One electron on the bare nuclei of C₃H₅FO (SMILES FC1COC1)

The 10 nuclei of C₃H₅FO are fixed by this idealized Z-matrix, in bohr and degrees:
F1
C2 F1 2.56
C3 C2 2.89 F1 116.8
O4 C3 2.74 C2 91.6 F1 −129
C5 O4 2.74 C3 90 C2 12
H6 C2 2.07 F1 111.6 C3 131
H7 C3 2.07 C2 115.3 F1 116
H8 C3 2.07 C2 115.5 F1 −14
H9 C5 2.07 C2 115.3 F1 −116
H10 C5 2.07 C2 115.5 F1 14
One nonrelativistic electron in ℝ³ has H = −½Δ − Σ Zᵢ/rᵢ in atomic units. We enclose the deepest levels of this ion, C₃H₅FO³⁹⁺.

Bounds are rounded outwards (lower ones down, upper ones up). Percentages come from the printed numbers.

Near a nucleus Z, the other 9 attract by Φ + U₁ + U₂ + …, where the multipole Uₗ has the angular mean square (Mₗrˡ)²/(2l+1), so M₁ is the field. Its 1s level should be near e = −Z²/2 − Φ. Distances are shown rounded, but all sums use them unrounded.
F1: Φ = 6/2.56 + 2×6/4.65 + 8/6.13 + 1/3.84 + 1/6.06 + 1/4.98 + 1/6.07 + 1/4.99 ≈ 7.223, so e ≈ −47.723. The fields, 0.92 from C2, 0.28 from C3, 0.28 from C5, 0.21 from O4 and 5 more, combine to M₁ = 1.74; M₂ = 0.468 and M₃ = 0.148.
C2: Φ = 9/2.56 + 2×6/2.89 + 8/4.04 + 1/2.07 + 3×1/4.21 + 1/4.22 ≈ 11.085, so e ≈ −29.085. The fields, 1.4 from F1, 0.72 from C5, 0.72 from C3, 0.49 from O4 and 5 more, combine to M₁ = 1.10; M₂ = 0.512 and M₃ = 0.340.
C3: Φ = 9/4.65 + 6/2.89 + 8/2.74 + 6/3.87 + 1/4.14 + 2×1/2.07 + 1/5.51 + 1/5.14 ≈ 10.066, so e ≈ −28.066. The fields, 1.1 from O4, 0.72 from C2, 0.42 from F1, 0.40 from C5 and 5 more, combine to M₁ = 1.65; M₂ = 0.313 and M₃ = 0.251.
O4: Φ = 9/6.13 + 6/4.04 + 2×6/2.74 + 1/5.21 + 1/3.999 + 1/3.998 + 1/4.004 + 1/3.99 ≈ 8.526, so e ≈ −40.526. The fields, 0.80 from C3, 0.80 from C5, 0.37 from C2, 0.24 from F1 and 5 more, combine to M₁ = 1.88; M₂ = 0.380 and M₃ = 0.151.
C5: Φ = 9/4.65 + 6/2.89 + 6/3.87 + 8/2.74 + 1/4.14 + 1/5.50 + 1/5.14 + 2×1/2.07 ≈ 10.068, so e ≈ −28.068. The fields, 1.1 from O4, 0.72 from C2, 0.42 from F1, 0.40 from C3 and 5 more, combine to M₁ = 1.65; M₂ = 0.313 and M₃ = 0.251.

Cutting space into disjoint balls and their exterior, with Neumann conditions, lowers every level. For a nucleus alone in a ball of radius d, the slopes of hydrogen's regular s and p solutions at Zd give floors, in units of Z²: F (d = 1.2) has its first two levels above −0.501×81 and −0.136×81; O (d = 0.7) has its first two levels above −0.503×64 and −0.181×64; C (d = 0.9) has its first two levels above −0.504×36 and −0.183×36; H (d = 0.6) has no level under −2.557. In C2's ball the others attract by at most Σ Z/(distance − 0.9) ≈ 9/1.66 + 2×6/1.99 + 8/3.14 + 1/1.17 + 3×1/3.31 + 1/3.32, which rounds up to 16.1. The exterior's potential is harmonic, so it is lowest on some ball's surface. For each ball, here are that attraction, the floors under its first two levels, and the floor under the potential on its surface.
ball | others | first | second | surface
F1 | 10.9 | −51.5 | −22.0 | −18.4
C2 | 16.1 | −34.3 | −22.7 | −22.8
C3, C5 | 14.3 | −32.5 | −20.9 | −21.0
O4 | 10.8 | −43.0 | −22.4 | −22.3
H6 (the worst H) | 12.9 | −15.5 | – | −14.6
So at most 5 levels lie under ρ = −22.8, set by C2's surface, and the ground energy is at least −51.5, against −800 for the united atom.

With that count, Temple's lower bound lies about σ²/(−22.8 − e) under the energy of a trial function with variance σ². A plain 1s has σ² ≈ M₁²/Z² + 9M₂²/2Z⁴ + 45M₃²/Z⁶. The factor 1 + Σ Uₗ(1/(lZ²) + r/((l+1)Z)), over l ≤ L, cancels those multipoles and gains about 9M₁²/4Z⁴ + 15M₂²/2Z⁶ + 525M₃²/8Z⁸.
F1: σ² ≈ 1.74²/81 + 0.468²/1458 + 0.148²/11810 ≈ 0.038, and with every remainder bounded it is at most 0.038, costing 0.038/24.9 = 0.0015. Polarizing gains 0.0010 + 3.1×10⁻⁶ + 3.3×10⁻⁸, and leaves σ² ≤ 0.00021, 1.1×10⁻⁵, 8.4×10⁻⁶ for L = 1, 2, 3.
C2: σ² ≈ 1.10²/36 + 0.512²/288 + 0.340²/1037 ≈ 0.035, and with every remainder bounded it is at most 0.035, costing 0.035/6.29 = 0.0056. Polarizing gains 0.0021 + 4.2×10⁻⁵ + 4.5×10⁻⁶, and leaves σ² ≤ 0.0011, 0.00020, 5.4×10⁻⁵ for L = 1, 2, 3.
C3: σ² ≈ 1.65²/36 + 0.313²/288 + 0.251²/1037 ≈ 0.076, and with every remainder bounded it is at most 0.077, costing 0.077/5.27 = 0.015. Polarizing gains 0.0047 + 1.6×10⁻⁵ + 2.5×10⁻⁶, and leaves σ² ≤ 0.00086, 0.00028, 0.00020 for L = 1, 2, 3.
O4: σ² ≈ 1.88²/64 + 0.380²/910 + 0.151²/5825 ≈ 0.055, and with every remainder bounded it is at most 0.056, costing 0.056/17.7 = 0.0032. Polarizing gains 0.0019 + 4.1×10⁻⁶ + 8.9×10⁻⁸, and leaves σ² ≤ 0.00026, 3.3×10⁻⁵, 2.8×10⁻⁵ for L = 1, 2, 3.
C5: σ² ≈ 1.65²/36 + 0.313²/288 + 0.251²/1037 ≈ 0.076, and with every remainder bounded it is at most 0.077, costing 0.077/5.27 = 0.015. Polarizing gains 0.0047 + 1.6×10⁻⁵ + 2.5×10⁻⁶, and leaves σ² ≤ 0.00086, 0.00028, 0.00021 for L = 1, 2, 3.

Lehmann's method treats the 5 functions together: if (H−λ)(H−ρ) is negative on the span of m of them, m levels lie between λ and ρ. Terms between sites are bounded by Cauchy–Schwarz. This and Ritz's upper bounds take 0.6 s of interval arithmetic. The table has each level's enclosure without polarization, its widths before rounding as L grows, and the best enclosure.
level | near | L=0 | widths at L=1, 2, 3 | best | width/Φ
1 | F1 | [−47.7243, −47.7227] | 8×10⁻⁶, 4×10⁻⁷, 3×10⁻⁷ | [−47.7238014, −47.7238010] | 6×10⁻⁶%
2 | O4 | [−40.5296, −40.5263] | 1×10⁻⁵, 2×10⁻⁶, 1×10⁻⁶ | [−40.528317, −40.528314] | 4×10⁻⁵%
3 | C2 | [−29.0908, −29.0852] | 0.0002, 3×10⁻⁵, 9×10⁻⁶ | [−29.087341, −29.087331] | 9×10⁻⁵%
4 | C5 | [−28.083, −28.067] | 0.0002, 5×10⁻⁵, 4×10⁻⁵ | [−28.07239, −28.07234] | 0.0005%
5 | C3 | [−28.081, −28.065] | 0.0002, 5×10⁻⁵, 4×10⁻⁵ | [−28.07030, −28.07026] | 0.0004%

Only the rounding of the Z-matrix makes Φ differ within {C3, C5}, which symmetry would make equivalent. The C levels spread over at least 1.01, from C2 up to C3. To more digits C5's e is in [−28.0675968, −28.0675967], so level 4 lies between 0.00474 and 0.00480 below it. The balls' −51.5 was 7.9% too low.